Which orbitals give the best lower bound from a few operators: the π electrons of the molecule SC1=CS1

The molecule C₂H₂S₂ (SMILES SC1=CS1, with its heavy atoms numbered from the left). Bond lengths in Å: C2–C3 1.29. We keep 6 electrons in 4 delocalized RHF/cc-pVDZ orbitals, named by their main parts, and freeze the other 40. Filled in the mean field: 1 = p(S1) + p(C2) + p(C3) + p(S4), 2 = p(S1) − p(S4), 3 = p(S1) − p(C2) − p(C3) + p(S4). Empty: 4 = p(C2) − p(C3).

Let a_p and b_p remove an up and a down electron from orbital p, and E_pq = a_p†a_q + b_p†b_q. Then H = Σ h_pq E_pq + ½ Σ (pq|rs) (E_pq E_rs − δ_qr E_ps) is defined by these rounded integrals, with h_pq = h_qp and (pq|rs) = (qp|rs) = (rs|pq). Any others are set to zero. That can drop small repulsion integrals, apart from their mean field, which we add to h. With that and the rounding, this H is only a model of the active space. Energies are in millihartree.
h11 = −1903, h22 = −1652, h33 = −1604, h44 = −1544, h12 = 55, h13 = 69, h14 = −106, h23 = 10, h24 = −32, h34 = 32
(11|11) = 353, (11|22) = 279, (11|33) = 302, (11|44) = 390, (22|22) = 328, (22|33) = 251, (22|44) = 262, (33|33) = 337, (33|44) = 314, (44|44) = 491
(12|12) = 76, (13|13) = 65, (14|14) = 84, (23|23) = 64, (24|24) = 24, (34|34) = 50
(11|12) = −21, (11|13) = −50, (11|14) = 35, (11|23) = 10, (11|24) = 14, (11|34) = −8, (22|12) = 48, (22|13) = 14, (22|14) = 8, (22|23) = 29, (22|24) = −26, (22|34) = −22, (33|12) = −58, (33|14) = 5, (33|23) = −48, (33|24) = 21, (33|34) = 10, (44|12) = −38, (44|13) = −99, (44|14) = 35, (44|23) = 28, (44|24) = 36, (44|34) = 9
(12|13) = 11, (12|14) = 12, (12|23) = 48, (12|24) = −33, (12|34) = −28, (13|14) = −5, (13|23) = −33, (13|24) = −20, (13|34) = −14, (14|23) = −8, (14|24) = −17, (14|34) = −57, (23|24) = −11, (24|34) = 25

E₀ is the lowest energy of this finite-basis H for 6 electrons with total spin 0. ⟨H⟩ is linear in the moments γ_pq = ⟨E_pq⟩ and Γ(pq|rs) = ⟨E_pq E_rs⟩ − δ_qr γ_ps, the spin-free one- and two-electron reduced density matrices (RDMs). As H is real, we can take the state to be real, with γ_pq = γ_qp and Γ(pq|rs) = Γ(rs|pq) = Γ(qp|sr). Minimizing ⟨H⟩ over all values of the moments that meet a chosen set of necessary conditions is a semidefinite program, and gives a lower bound (the variational 2-RDM method, or bootstrap).

Our operators are the excitations E_pq, the triplet excitations M_pq = √6 b_p†a_q, the singlet pairs S_pq = b_q a_p + b_p a_q, the triplet pairs T_pq = √6 a_q a_p, the hole pairs S† and T†, and c_p = √2 a_p and c†. The square roots only clear fractions. Averaging a state over all directions of its spin leaves γ and Γ unchanged, so we always do so, for trial states too. Then γ and Γ determine the averages of our operators' products. Normal ordering gives
⟨M_pq†M_rs⟩ = 3δ_pr γ_qs − Γ(qp|rs) − 2Γ(qs|rp)
⟨S_pq†S_rs⟩ = Γ(pr|qs) + Γ(ps|qr)
For holes, add 2δ_pq w_rs + 2δ_rs w_pq − δ_ps w_rq − δ_rq w_ps to each Γ(pq|rs), where w = δ − γ.

The N-representability conditions that we impose are:
- Sum rules, two for the number of electrons and one for the total spin: Σ γ_pp = 6, Σ_r Γ(pq|rr) = 5γ_pq and Σ_r Γ(pr|rq) = −γ_pq.
- Box bounds: 0 ≤ γ_pp ≤ 2, 0 ≤ Γ(pp|qq) ≤ 4, and any other γ is within ±1 and Γ within ±2.
- ⟨A†A⟩ ≥ 0 for each single operator A above.
- The square O†O has ⟨O†O⟩ ≥ 0 for every real combination O of the operators in a chosen basis, so that their moment matrix ⟨A†B⟩ is positive semidefinite. It has a block for each type of operator, and the constant 1 counts as type E. Complete blocks give the P (S, T), Q (S†, T†) and G (E, M) conditions. With only two holes, Q alone would already be exact.

This H is small enough to diagonalize, so we do that first. To make a trial state, we take the main kets of the exact lowest state, and optimize and round their amplitudes. This trial state, which we don't normalize, gives an upper bound. In its kets, pq creates the singlet pair a_p†b_q† + a_q†b_p†, and pp creates a_p†b_p†.
ψ = 500|11 22 33⟩ − 49|11 22 44⟩ − 47|22 33 44⟩ − 45|13 22 44⟩ + 19|11 23 44⟩ − 13|12 33 44⟩ − 11|11 33 44⟩
Its energy is U ≈ −6408.336, and its correlation energy, counted from its first ket, is 26. The orbitals hold 1.97, 1.99, 1.96 and 0.08 electrons. By the gap we mean U minus the lower bound, and by a gain or loss a rise or fall of the lower bound. We also solve with complete blocks beforehand, and use that bound and E₀ to judge our progress and decide when to stop.

We start with an empty basis. The bound is then −11917.

A complete block is the same condition in any orbitals, but a few operators are not, and nor are the box bounds. We add up to 16 operators in these orbitals, and then start again in atom-centred orbitals and localized orbitals that span the same space. To set that budget, we made a first run in each set of orbitals, not shown here. Each could go past 16 operators while its gap was still large, but had to stop once it had 28 or more. They added 16, 27 and 16 respectively. We took the smallest number, but at least 16. At each step we look for single operators or small groups that would rule out the current minimizer, and shortlist them, mainly by cheap estimates that use ψ. We try each candidate by solving again, and keep the one that raises the bound most per operator. Those that we show or work through are picked afterwards: the winner, and a sample that favours large gains and violations. Choices are made before rounding, and ties or very near ties are broken arbitrarily. Gains, losses and computed bounds follow from the rounded gaps, so a very small gain or loss shows as zero. Moments, matrix entries, weights and other diagnostics are each rounded from unrounded values, so they can disagree in the last digits, or show as zero when small. Numbers are computed in floating point unless they are called proved. Proved bounds are rounded outwards, and the windows between them come from the printed numbers, as do percentages. By the minimizer we mean the optimal moments, taken near their analytic centre if they aren't unique.

The dual solution is a certificate: it writes ⟨H⟩ as the bound plus nonnegative terms, such as weighted squares. A term's slack is its value in ψ, so the slacks add up to the gap and show where the bound, or ψ, falls short. In a tight certificate, an operator's square can therefore have a large weight only if the operator nearly annihilates ψ. A certificate's split into squares isn't unique, so squares that we quote in different places can come from different splits.

Step 1. The gap is 5509. We try 22 candidates, and show 13.
Terms with most slack, taking at most one from each block: 167(2 − Γ(13|44)) has 322; 152(2 − Γ(23|33)) has 305.
(a) The minimizer has Γ(14|43) = 2 (−0.04 in ψ; coefficient −114 in ⟨H⟩, counting every term with this moment), Γ(13|44) = 2 (0.07 in ψ; coefficient −198 in ⟨H⟩), Γ(11|44) = 0, Γ(14|41) = 0, Γ(33|44) = 0 and Γ(34|43) = 0. For O = S14 − S34,
⟨O†O⟩ = [Γ(11|44) + Γ(14|41)] + [Γ(33|44) + Γ(34|43)] − 2[Γ(13|44) + Γ(14|43)] = 0.00 + 0.00 − 8.00 = −8.00, against 0.01 in ψ.
Adding S14 and S34 would constrain Γ(13|44) and Γ(14|43), whose box-bound terms have slack 322 + 193 = 515. They gain 548.
(b) The minimizer has γ44 = 0. For O = M14 + M34,
⟨O†O⟩ = [3γ44 − 2Γ(11|44) − Γ(14|41)] + [3γ44 − 2Γ(33|44) − Γ(34|43)] − 2[2Γ(13|44) + Γ(14|43)] = 0.00 + 0.00 − 12.00 = −12.00, against less than 0.1 in ψ.
Adding M14 and M34 would constrain Γ(13|44) and Γ(14|43), whose box-bound terms have slack 322 + 193 = 515. They gain 525.
(c) The minimizer has Γ(22|24) = 2 (0.00 in ψ; coefficient −52 in ⟨H⟩) and Γ(12|22) = −2 (0.01 in ψ; coefficient 96 in ⟨H⟩). For A = S22†, B = S24† and C = S12†,
⟨A†A⟩ = 4 − 4γ22 + 2Γ(22|22) = 0
⟨A†B⟩ = −2γ24 + 2Γ(22|24) = 5.60, ⟨B†B⟩ = 2 − γ22 − γ44 + Γ(22|44) + Γ(24|42) = 0
⟨A†C⟩ = −2γ12 + 2Γ(12|22) = −4, ⟨B†C⟩ = −γ14 + Γ(12|24) + Γ(14|22) = 4, ⟨C†C⟩ = 2 − γ11 − γ22 + Γ(11|22) + Γ(12|21) = 0
So O = A − B + 0.9C has ⟨O†O⟩ = −26, against less than 0.1 in ψ.
Adding S12†, S22† and S24† would constrain Γ(12|22), Γ(22|24), Γ(12|24) and Γ(14|22), whose box-bound terms have slack 296 + 187 + 123 + 51 = 657. They gain 847.
Gains from other candidates: E12, E21 and E23 → 719; E12, E21 and E32 → 656; M13 and M22 → 427; M13, M24 and M32 → 344; M14, M22 and M24 → 608; M22 and M24 → 275; M31 and M44 → 411; M32 and M33 → 364; S12† and S23† → 360; S14† and S34† → 469.
We keep S12†, S22† and S24†. Since S12† puts an electron into the nearly full p(S1) − p(S4), it nearly annihilates ψ, and its square averages to only 0.0026 there. The new certificate has S12† in the square of S12† + 0.5 S22† − 0.39 S24†, with weight 99.

Step 2. The gap is 4662. We try 22 candidates, and show 8.
(a) The minimizer has Γ(13|22) = −2 (0.07 in ψ; coefficient 28 in ⟨H⟩) and Γ(12|23) = −2 (−0.04 in ψ; coefficient 96 in ⟨H⟩). For A = S12† and B = S23†,
⟨A†A⟩ = 2 − γ11 − γ22 + Γ(11|22) + Γ(12|21) = 0
⟨A†B⟩ = −γ13 + Γ(12|23) + Γ(13|22) = −4, ⟨B†B⟩ = 2 − γ22 − γ33 + Γ(22|33) + Γ(23|32) = 0
So O = A + B has ⟨O†O⟩ = −8.0, against less than 0.01 in ψ.
Adding S23† would constrain Γ(12|23), Γ(13|22), Γ(22|34) and Γ(23|42), whose box-bound terms have slack 226 + 123 + 67 + 65 = 481. It gains 555.
(b) The minimizer has Γ(13|44) = 2 (0.07 in ψ; coefficient −198 in ⟨H⟩), Γ(14|43) = 2 (−0.04 in ψ; coefficient −114 in ⟨H⟩), γ44 = 0, Γ(11|44) = 0, Γ(14|41) = 0, Γ(33|44) = 0 and Γ(34|43) = 0. For O = M14 + M34,
⟨O†O⟩ = [3γ44 − 2Γ(11|44) − Γ(14|41)] + [3γ44 − 2Γ(33|44) − Γ(34|43)] − 2[2Γ(13|44) + Γ(14|43)] = 0.00 + 0.00 − 12.00 = −12.00, against less than 0.1 in ψ.
Adding M14 and M34 would constrain Γ(13|44) and Γ(14|43), whose box-bound terms have slack 322 + 193 = 515. They gain 525.
(c) The minimizer has Γ(13|24) = 2 (0.00 in ψ; coefficient −40 in ⟨H⟩) and Γ(14|23) = 2 (0.00 in ψ; coefficient −16 in ⟨H⟩). For A = S12† and B = S34†,
⟨A†A⟩ = 2 − γ11 − γ22 + Γ(11|22) + Γ(12|21) = 0
⟨A†B⟩ = Γ(13|24) + Γ(14|23) = 4, ⟨B†B⟩ = 2 − γ33 − γ44 + Γ(33|44) + Γ(34|43) = 0
So O = A − B has ⟨O†O⟩ = −8.0, against less than 0.01 in ψ.
Adding S34† would constrain Γ(23|44), Γ(13|24), Γ(23|24) and Γ(14|23), whose box-bound terms have slack 99 + 80 + 44 + 32 = 255. It gains 175.
Gains from other candidates: E12, E21 and E23 → 719; M31 and M44 → 411; S14 and S34 → 548; S11† → 351; S44† → 129.
We keep S23†. The operator S23† + S12† puts an electron into the combination of orbitals φ3 + φ1 (where φ_p is orbital p), which already holds 2.00 electrons. So its square averages to only 0.00055 in ψ, against 0.0056 for S23† alone. The new certificate has S23† in the square of S23† + 0.73 S12† − 0.22 S24† + 0.12 S22†, with weight 91, and its cross terms with S23† supply 44 of the coefficient 58 of Γ(22|23) in ⟨H⟩.

Step 3. The gap is 4107. We try 22 candidates, and show 12.
Terms with most slack: 136(2 − Γ(13|44)) has 262; 110(2 − Γ(23|33)) has 220.
(a) The minimizer has Γ(13|33) = −2 (0.02 in ψ; coefficient 0 in ⟨H⟩) and Γ(23|33) = 2 (−0.01 in ψ; coefficient −96 in ⟨H⟩). For A = S33†, B = S13† and C = S23†,
⟨A†A⟩ = 4 − 4γ33 + 2Γ(33|33) = 0
⟨A†B⟩ = −2γ13 + 2Γ(13|33) = −5.14, ⟨B†B⟩ = 2 − γ11 − γ33 + Γ(11|33) + Γ(13|31) = 0
⟨A†C⟩ = −2γ23 + 2Γ(23|33) = 5, ⟨B†C⟩ = −γ12 + Γ(12|33) + Γ(13|32) = 3.5, ⟨C†C⟩ = 2 − γ22 − γ33 + Γ(22|33) + Γ(23|32) = 0
So O = A + 0.9B − 0.9C has ⟨O†O⟩ = −24, against less than 0.1 in ψ.
Adding S13† and S33† would constrain Γ(23|33), Γ(13|33), Γ(12|32), Γ(13|23) and 6 more, whose box-bound terms have slack 220 + 202 + 192 + 132 + 487 = 1233. They gain 1317, and separately they gain 414 and 593.
(b) The minimizer has Γ(23|33) = 2 (−0.01 in ψ; coefficient −96 in ⟨H⟩), γ22 = 2, γ23 = −0.5, γ33 = 2, Γ(22|33) = 4, Γ(23|32) = −2 and Γ(33|33) = 2. For O = S23† − S33†,
⟨O†O⟩ = [2 − γ22 − γ33 + Γ(22|33) + Γ(23|32)] + [4 − 4γ33 + 2Γ(33|33)] − 2[2Γ(23|33) − 2γ23] = 0.00 + 0.00 − 10.00 = −10.00, against less than 0.1 in ψ.
Adding S33† would constrain Γ(23|33), Γ(13|23) and Γ(23|23), whose box-bound terms have slack 220 + 132 + 128 = 480. It gains 593.
Gains from other candidates: E31 and E44 → 272; M14, M32 and M33 → 551; M31 and M44 → 328; M32 and M33 → 333; S14 and S34 → 476; S11† → 395; S13† → 414; S13†, S14† and S33† → 1821; S13† and S34† → 959; S34† → 247.
We keep S13† and S33†. The operator S33† + S13† puts an electron into the combination of orbitals φ3 + φ1, which already holds 2.00 electrons. So its square averages to only 0.00025 in ψ, against 0.037 for S33† alone. The new certificate has S33† in the square of S23† − 0.85 S33† − 0.51 S13† + 0.33 S12† + …, with weight 58, and its cross terms with S33† supply all of the coefficient −66 of Γ(13|23) in ⟨H⟩.

In tables, O combines the new operators, and perhaps some already in the basis, so that its square has a negative average at the minimizer.

Steps 4 to 10, showing only what we keep:
step | gap | add | O | ⟨O†O⟩ | in ψ | gain
4 | 2790 | S11† | S11† + S12† | −9.1 | 0.02 | 949
5 | 1841 | S44† | S11† − S12† + S44† | −12 | 3.0 | 698
6 | 1143 | S14† | S14† − S22† | −8.0 | <0.01 | 552
7 | 591 | S34† | S12† − S34† | −8.0 | <0.01 | 172
8 | 419 | T13†, T14†, T23†, T34† | T13† − T23† + 0.6 T14† + 0.6 T34† | −24 | 0 | 275
9 | 143.8 | T24† | T13† − T24† | −8.0 | 0 | 95.7
10 | 48.1 | T12† | T12† − T34† | −8.0 | 0 | 48.0

With 16 operators added, the bound is −6408.398 and the gap is 0.062.

The sum-of-squares certificate for the conditions that we chose, rounded to rational numbers and verified in exact arithmetic, proves E₀ ≥ −6408.398. These are some of its main squares:
weight | operator | slack
535 | S12† + 0.19 S23† + 0.1 S22† − 0.06 S24† + … | 0.001
445 | S13† + 0.16 S33† + 0.1 S11† − 0.06 S44† + … | 0.0002
434 | S23† − 0.08 S33† − 0.05 S14† − 0.03 S24† + … | <0.0001
Since S23† puts an electron into the nearly full p(S1) − p(S4), it nearly annihilates ψ, and its square averages to only 0.0056 there.

With the trial state, we have proved −6408.398 ≤ E₀ ≤ −6408.335, a window of 0.063, or 0.24% of ψ's correlation energy. Our earlier diagonalization gave E₀ ≈ −6408.3976, so the lower bound is off by 0.0004 and the upper by 0.0626.

Now take atom-centred orbitals. In terms of the first set of orbitals χ, they are:
1 = p(S1) ≈ 0.44χ1 + 0.82χ2 + 0.30χ3 − 0.22χ4
2 = p(C2) ≈ 0.62χ1 − 0.33χ3 + 0.71χ4
3 = p(C3) ≈ 0.50χ1 − 0.28χ2 − 0.47χ3 − 0.67χ4
4 = p(S4) ≈ 0.41χ1 − 0.50χ2 + 0.76χ3
The integrals are rounded afresh, so E₀ may change a little:
h11 = −1601, h22 = −1827, h33 = −1623, h44 = −1654, h12 = −90, h13 = 14, h14 = 11, h23 = −156, h24 = −71, h34 = −70
(11|11) = 478, (11|22) = 274, (11|33) = 174, (11|44) = 152, (22|22) = 638, (22|33) = 346, (22|44) = 254, (33|33) = 613, (33|44) = 251, (44|44) = 474
(12|12) = 4, (23|23) = 7, (24|24) = 2, (34|34) = 2
(11|12) = 2, (11|13) = 3, (11|23) = −4, (22|12) = −6, (22|14) = −3, (22|23) = −10, (22|34) = 5, (33|12) = −6, (33|13) = 6, (33|14) = −2, (33|23) = −8, (33|24) = 4, (33|34) = 4, (44|12) = −2, (44|23) = 3, (44|24) = 3, (44|34) = 3

As before, we first diagonalize H, solve with complete blocks, and make a trial state:
ψ = 100|11 23 44⟩ + 72|11 33 44⟩ + 62|11 22 44⟩ − 28|13 22 44⟩ + 24|12 33 44⟩ − 5|11 22 34⟩ + 5|22 33 44⟩
Its energy is U ≈ −6410.118, and its correlation energy, counted from the determinant of its most occupied natural orbitals, is 26. The orbitals hold 1.91, 1.01, 1.08 and 2.00 electrons.

With the same starting basis, the bound is −7137.

Steps 1 and 2, showing only what we keep:
step | gap | add | O | ⟨O†O⟩ | in ψ | gain
1 | 727 | c1†, c2† | c1† + 0.6 c2† | −0.84 | 0.093 | 161
2 | 566 | c3†, c4† | c4† + 0.7 c2† + 0.7 c3† | −2.8 | 0.05 | 230

Step 3. The gap is 336. We try 22 candidates, and show 7.
Terms with most slack: the square of S33† with weight 78 has 38; the square of S22† with weight 49 has 32.
The off-diagonal moments that lower the minimizer's energy most, relative to ψ, are Γ(22|23) = 2 (0.43 in ψ; coefficient −20 in ⟨H⟩), γ23 = 0.97 (0.88 in ψ; coefficient −312 in ⟨H⟩) and Γ(13|33) = −2 (−0.16 in ψ; coefficient 12 in ⟨H⟩).
add | O | ⟨O†O⟩ | in ψ | gain
E21, E31 | E21 + E31 | −2.0 | 0.14 | 22
E42, E43 | E42 + E43 | −2.1 | <0.01 | 22
M11, M12 | M11 − M12 | −13 | 0.4 | 25
M13, M43, M44 | M13 + M43 + M44 | −35 | 0.1 | 21
M42, M43, M44 | M42 − M43 − M44 | −35 | <0.1 | 53
S22, S23, S33 | S22 + 0.9 S33 − 0.7 S23 | −14 | 0.6 | 82
S24†, S34† | S24† + S34† | −6.3 | <0.01 | 34
We keep S22, S23 and S33. The operator S23 − S33 takes an electron from the antibonding combination of p(C2) and p(C3), φ2 − φ3, which holds only 0.16 electrons. So its square averages to only 0.17 in ψ, against 1.3 for S23 alone. The new certificate has S23 in the square of S22 + 0.93 S33 − 0.7 S23, with weight 19.

Step 4. The gap is 253.7. We try 23 candidates, and show 8.
(a) The minimizer has Γ(11|12) = −2 (0.28 in ψ; coefficient 4 in ⟨H⟩), γ11 = 1.87, γ12 = 0.34, γ22 = 1.09, Γ(11|11) = 1.74, Γ(11|22) = 1.96 and Γ(12|21) = −0.92. For O = M11 − M12,
⟨O†O⟩ = [3γ11 − 3Γ(11|11)] + [3γ22 − 2Γ(11|22) − Γ(12|21)] − 2[3γ12 − 3Γ(11|12)] = 0.39 + 0.27 − 14.04 = −13.38, against 0.4 in ψ.
Adding M11 and M12 would constrain Γ(11|12), whose box-bound term has slack 18. They gain 22.1.
(b) The minimizer has Γ(22|24) = 2 (0.03 in ψ; coefficient 0 in ⟨H⟩), Γ(22|22) = 0.18, Γ(22|44) = 2.18 and Γ(24|42) = −1.09. For O = S22 − 0.9 S24,
⟨O†O⟩ = 2Γ(22|22) + 0.81[Γ(22|44) + Γ(24|42)] − 3.6Γ(22|24) = 0.36 + 0.88 − 7.20 = −5.96, against 1.4 in ψ.
Adding S24 would constrain Γ(22|24) and Γ(22|34), whose box-bound terms have slack 12 + 8 = 20. It gains 11.9.
(c) The minimizer has Γ(13|33) = −2 (−0.16 in ψ; coefficient 12 in ⟨H⟩), Γ(11|33) = 1.91, Γ(13|31) = −0.82 and Γ(33|33) = 0.08. For O = S33 + 0.9 S13,
⟨O†O⟩ = 2Γ(33|33) + 0.81[Γ(11|33) + Γ(13|31)] + 3.6Γ(13|33) = 0.16 + 0.88 − 7.20 = −6.16, against 1.1 in ψ.
Adding S13 would constrain Γ(12|33) and Γ(13|33), whose box-bound terms have slack 13 + 11 = 24. It gains 21.7.
Gains from other candidates: E12 and E33 → 12.5; M12, M14 and M22 → 30.6; M12 and M22 → 13.7; S34 → 3.6; S11† and S12† → 23.8.
We keep S13, which takes a singlet pair from p(S1) and p(C3). The new certificate has S13 in the square of S33 − 0.28 S23 + 0.08 S13, with weight 40, and its cross terms with S13 supply all of the coefficient 12 of Γ(13|33) in ⟨H⟩.

Steps 5 to 11, showing only what we keep:
step | gap | add | O | ⟨O†O⟩ | in ψ | gain
5 | 232.0 | S12 | S22 − 0.9 S12 | −6.0 | 0.83 | 15.7
6 | 216.3 | S24 | S22 − 0.9 S24 | −5.9 | 1.4 | 22.3
7 | 194.0 | S11 | S11 + 0.9 S22 + 0.8 S12 | −8.4 | 6.4 | 19.3
8 | 174.7 | S23†, S33† | S33† + 0.6 S23† | −1.0 | <0.01 | 41.0
9 | 133.7 | S22† | S22† + 0.6 S23† | −0.92 | 0.018 | 36.8
10 | 96.9 | S44† | S44† + 0.9 S33† | −6.9 | 0.39 | 7.9
11 | 89.0 | S34 | S33 + S34 | −6.2 | 1.9 | 6.8

With 16 operators added, the bound is −6492.3 and the gap is 82.2.

The sum-of-squares certificate for the conditions that we chose, rounded to rational numbers and verified in exact arithmetic, proves E₀ ≥ −6492.4. These are some of its main squares:
weight | operator | slack
92 | S33† + 0.42 S23† − 0.23 S22† | 0.1
55 | S22† + 0.64 S23† | 0.4
50 | S23 − 0.88 S33 − 0.65 S22 − 0.04 S13 + … | 1
To see why S33† and S23† go together, note that S33†|11 22 44⟩ = −S23†|11 23 44⟩. These kets have amplitudes 62 and 100 in ψ, so they cancel in S33† + 0.62 S23†. Its square averages to 0 in ψ, against 0.48 for S33† alone.

With the trial state, we have proved −6492.4 ≤ E₀ ≤ −6410.1, a window of 82.3, or 3.2 times ψ's correlation energy. Our earlier diagonalization gave E₀ ≈ −6410.2, so the lower bound is off by 82.2 and the upper by 0.1.

Now take localized orbitals. In terms of the first set of orbitals χ, they are:
1 = π(C2–C3) ≈ 0.79χ1 − 0.22χ2 − 0.57χ3
2 = p(S1) ≈ 0.45χ1 + 0.84χ2 + 0.30χ3
3 = p(S4) ≈ 0.41χ1 − 0.50χ2 + 0.76χ3
4 = π*(C2–C3) ≈ χ4
The integrals are rounded afresh, so E₀ may change a little:
h11 = −1873, h22 = −1633, h33 = −1654, h44 = −1545, h12 = −76, h13 = −100, h14 = −95, h23 = 7, h24 = −65, h34 = −1
(11|11) = 475, (11|22) = 226, (11|33) = 256, (11|44) = 468, (22|22) = 456, (22|33) = 156, (22|44) = 252, (33|33) = 474, (33|44) = 246, (44|44) = 491
(12|12) = 7, (13|13) = 4, (14|14) = 134, (24|24) = 23
(11|12) = −2, (11|13) = 6, (11|14) = −3, (11|23) = −2, (11|24) = 50, (11|34) = 3, (22|12) = 14, (22|14) = 47, (22|24) = −47, (33|13) = 4, (33|14) = 2, (33|24) = 20, (33|34) = −4, (44|12) = 3, (44|13) = 4, (44|14) = 15, (44|23) = −2, (44|24) = 49, (44|34) = 3
(12|14) = 27, (13|14) = 2, (14|24) = −5

As before, we first diagonalize H, solve with complete blocks, and make a trial state:
ψ = 500|11 22 33⟩ − 95|22 33 44⟩ − 11|13 22 44⟩ − 10|12 33 44⟩ − 9|11 33 44⟩ − 5|11 24 33⟩ + 4|14 22 33⟩
Its energy is U ≈ −6411.152, and its correlation energy, counted from its first ket, is 26. The orbitals hold 1.93, 2.00, 2.00 and 0.07 electrons.

With the same starting basis, the bound is −8190.

Step 1. The gap is 1779. We try 22 candidates, and show 9.
Terms with most slack: 185(2 − Γ(22|24)) has 373; 134(2 + Γ(14|14)) has 219; 140(1 − γ13) has 139.
(a) The minimizer has Γ(22|24) = 2 (−0.02 in ψ; coefficient −94 in ⟨H⟩) and Γ(12|22) = −2 (0.01 in ψ; coefficient 28 in ⟨H⟩). For A = M21, B = M22 and C = M24,
⟨A†A⟩ = 3γ11 − 2Γ(11|22) − Γ(12|21) = 0
⟨A†B⟩ = 3γ12 − 3Γ(12|22) = 8.40, ⟨B†B⟩ = 3γ22 − 3Γ(22|22) = 0
⟨A†C⟩ = 3γ14 − Γ(12|24) − 2Γ(14|22) = 8, ⟨B†C⟩ = 3γ24 − 3Γ(22|24) = −8.40, ⟨C†C⟩ = 3γ44 − 2Γ(22|44) − Γ(24|42) = 0
So O = A − B − C has ⟨O†O⟩ = −50, against less than 0.1 in ψ.
Adding M21, M22 and M24 would constrain Γ(22|24), Γ(14|22), Γ(12|22) and Γ(12|24), whose box-bound terms have slack 373 + 116 + 19 + 13 = 521. They gain 582.
(b) The minimizer has Γ(22|24) = 2 (−0.02 in ψ; coefficient −94 in ⟨H⟩), γ24 = −0.80 (−0.02 in ψ; coefficient −130 in ⟨H⟩), γ22 = 2, γ44 = 0, Γ(22|22) = 2, Γ(22|44) = 0 and Γ(24|42) = 0. For O = M22 + M24,
⟨O†O⟩ = [3γ22 − 3Γ(22|22)] + [3γ44 − 2Γ(22|44) − Γ(24|42)] + 2[3γ24 − 3Γ(22|24)] = 0.00 + 0.00 − 16.80 = −16.80, against less than 0.1 in ψ.
Adding M22 and M24 would constrain Γ(22|24), whose box-bound term has slack 373. They gain 397.
Gains from other candidates: E14 and E41 → 230; M14 and M21 → 108; M21 and M24 → 111; M22, M24 and M34 → 411; S11, S24 and S44 → 442; S22 and S24 → 336; S22† and S24† → 397.
We keep M22 and M24.

Step 2. The gap is 1382. We try 22 candidates, and show 9.
(a) The minimizer has Γ(14|14) = −2 (−0.37 in ψ; coefficient 134 in ⟨H⟩), Γ(11|11) = 2 and Γ(44|44) = 0. For O = S44 + 0.6 S11,
⟨O†O⟩ = 2Γ(44|44) + 0.72Γ(11|11) + 2.4Γ(14|14) = 0.00 + 1.44 − 4.80 = −3.36, against 0.66 in ψ.
Adding S11 and S44 would constrain Γ(14|14), whose box-bound term has slack 219. They gain 238.
(b) The minimizer has Γ(12|24) = −2 (−0.01 in ψ; coefficient 0 in ⟨H⟩), Γ(14|22) = −2 (0.02 in ψ; coefficient 94 in ⟨H⟩), γ22 = 2, γ44 = 0, Γ(11|44) = 0, Γ(14|41) = 0 and Γ(22|22) = 2. For O = M14 − M22,
⟨O†O⟩ = [3γ44 − 2Γ(11|44) − Γ(14|41)] + [3γ22 − 3Γ(22|22)] + 2[2Γ(12|24) + Γ(14|22)] = 0.00 + 0.00 − 12.00 = −12.00, against 0.2 in ψ.
Adding M14 would constrain Γ(14|22), Γ(12|44) and Γ(12|24), whose box-bound terms have slack 116 + 44 + 13 = 173. It gains 71.
(c) The minimizer has Γ(12|22) = −2 (0.01 in ψ; coefficient 28 in ⟨H⟩), γ12 = 0.80 (0.01 in ψ; coefficient −152 in ⟨H⟩), γ11 = 2, Γ(11|22) = 4 and Γ(12|21) = −2. For O = M21 − M22,
⟨O†O⟩ = [3γ11 − 2Γ(11|22) − Γ(12|21)] + [3γ22 − 3Γ(22|22)] − 2[3γ12 − 3Γ(12|22)] = 0.00 + 0.00 − 16.80 = −16.80, against less than 0.1 in ψ.
Adding M21 would constrain Γ(14|22), Γ(12|22) and Γ(12|24), whose box-bound terms have slack 116 + 19 + 13 = 148. It gains 185.
Gains from other candidates: E14 and E41 → 230; M33 → 84; M34 → 14; M43 → 9; S11† and S44† → 244; S12† and S22† → 73.
We keep M21, which moves an electron from π(C2–C3) to p(S1) and flips its spin.

Step 3. The gap is 1197. We try 22 candidates, and show 12.
Terms with most slack: 134(2 + Γ(14|14)) has 219; 140(1 − γ13) has 139; 54(2 + Γ(12|14)) has 108.
(a) The minimizer has Γ(14|14) = −2 (−0.37 in ψ; coefficient 134 in ⟨H⟩), Γ(11|11) = 2 and Γ(44|44) = 0. For O = S44 + 0.6 S11,
⟨O†O⟩ = 2Γ(44|44) + 0.72Γ(11|11) + 2.4Γ(14|14) = 0.00 + 1.44 − 4.80 = −3.36, against 0.66 in ψ.
Adding S11 and S44 would constrain Γ(14|14), whose box-bound term has slack 219. They gain 237.
(b) The minimizer has Γ(12|14) = −2 (0.00 in ψ; coefficient 54 in ⟨H⟩), γ11 = 2, γ44 = 0, Γ(11|22) = 4, Γ(11|44) = 0, Γ(12|21) = −2 and Γ(14|41) = 0. For O = M14 − M21,
⟨O†O⟩ = [3γ44 − 2Γ(11|44) − Γ(14|41)] + [3γ11 − 2Γ(11|22) − Γ(12|21)] + 6Γ(12|14) = 0.00 + 0.00 − 12.00 = −12.00, against 0.2 in ψ.
Adding M14 would constrain Γ(12|14) and Γ(12|24), whose box-bound terms have slack 108 + 54 = 162. It gains 196.
(c) The minimizer has Γ(12|41) = −2 (0.02 in ψ; coefficient 54 in ⟨H⟩), Γ(11|24) = −2 (−0.04 in ψ; coefficient 100 in ⟨H⟩), Γ(22|44) = 0 and Γ(24|42) = 0. For O = M11 − M24,
⟨O†O⟩ = [3γ11 − 3Γ(11|11)] + [3γ44 − 2Γ(22|44) − Γ(24|42)] + 2[Γ(11|24) + 2Γ(12|41)] = 0.00 + 0.00 − 12.00 = −12.00, against less than 0.1 in ψ.
Adding M11 would constrain Γ(11|24) and Γ(12|41), whose box-bound terms have slack 59 + 52 = 111. It gains 78.
Gains from other candidates: E14 and E41 → 230; M23 → 12; M33 → 94; M34 → 13; M41 → 176; M42 → 45; M43 → 8; M44 → 0; S11† and S44† → 243.
We keep M14, which moves an electron from π*(C2–C3) to π(C2–C3) and flips its spin.

Steps 4 to 14, showing only what we keep:
step | gap | add | O | ⟨O†O⟩ | in ψ | gain
4 | 1001 | M41 | M14 + M21 − M41 | −18 | 3.7 | 351
5 | 650 | M44 | M14 − M44 | −12 | 0.2 | 124
6 | 526 | M12 | M12 − M21 | −12 | 0.3 | 144
7 | 382 | c1†, c3† | c1† + c3† | −1.9 | 0.06 | 155
8 | 227.4 | M11 | M11 + M21 | −12 | <0.1 | 75.5
9 | 151.9 | M34 | M34 − M44 | −12 | <0.1 | 45.0
10 | 106.9 | M42 | M24 − 0.6 M42 | −5.1 | 2.0 | 44.5
11 | 62.4 | M13 | M12 + M13 | −15 | 0.4 | 44.1
12 | 18.28 | M31 | M13 − M31 | −12 | 0.2 | 14.46
13 | 3.82 | M32 | M32 + 0.6 M12 | −0.16 | 0.050 | 2.62
14 | 1.203 | M43 | M14 − 0.2 M41 + 0.05 M43 | −0.0087 | 0.0074 | 0.575

With 16 operators added, the bound is −6411.780 and the gap is 0.628.

The sum-of-squares certificate for the conditions that we chose, rounded to rational numbers and verified in exact arithmetic, proves E₀ ≥ −6411.780. These are some of its main squares:
weight | operator | slack
125 | M24 + 0.25 M22 − 0.18 M21 + 0.13 M14 + … | 0.14
117 | M14 − 0.19 M41 + 0.11 M22 + 0.1 M11 + … | 0.07
70 | M32 + 0.28 M31 + 0.18 M12 + 0.12 M34 + … | 0.07
Note that M14|22 33 44⟩ = −M41|11 22 33⟩. These kets have amplitudes −95 and 500 in ψ, so they cancel in M14 − 0.19 M41. Its square averages to 0.0051 in ψ, against 0.21 for M14 alone.

With the trial state, we have proved −6411.780 ≤ E₀ ≤ −6411.151, a window of 0.629, or 2.4% of ψ's correlation energy. Our earlier diagonalization gave E₀ ≈ −6411.180, so the lower bound is off by 0.600 and the upper by 0.029.

Each set of orbitals has its own trial state, and complete blocks would leave them gaps of 0.062, 0.061 and 0.028. So to compare them, we give how far each gap is above that:
operators added, at most | delocalized orbitals | atom-centred orbitals | localized orbitals
0 | 5509 | 727 | 1779
3 | 4662 | 566 | 1197
6 | 2790 | 336 | 526
10 | 419 | 193.9 | 151.9
13 | 419 | 133.6 | 18.25
16 | 0.000 | 82.1 | 0.600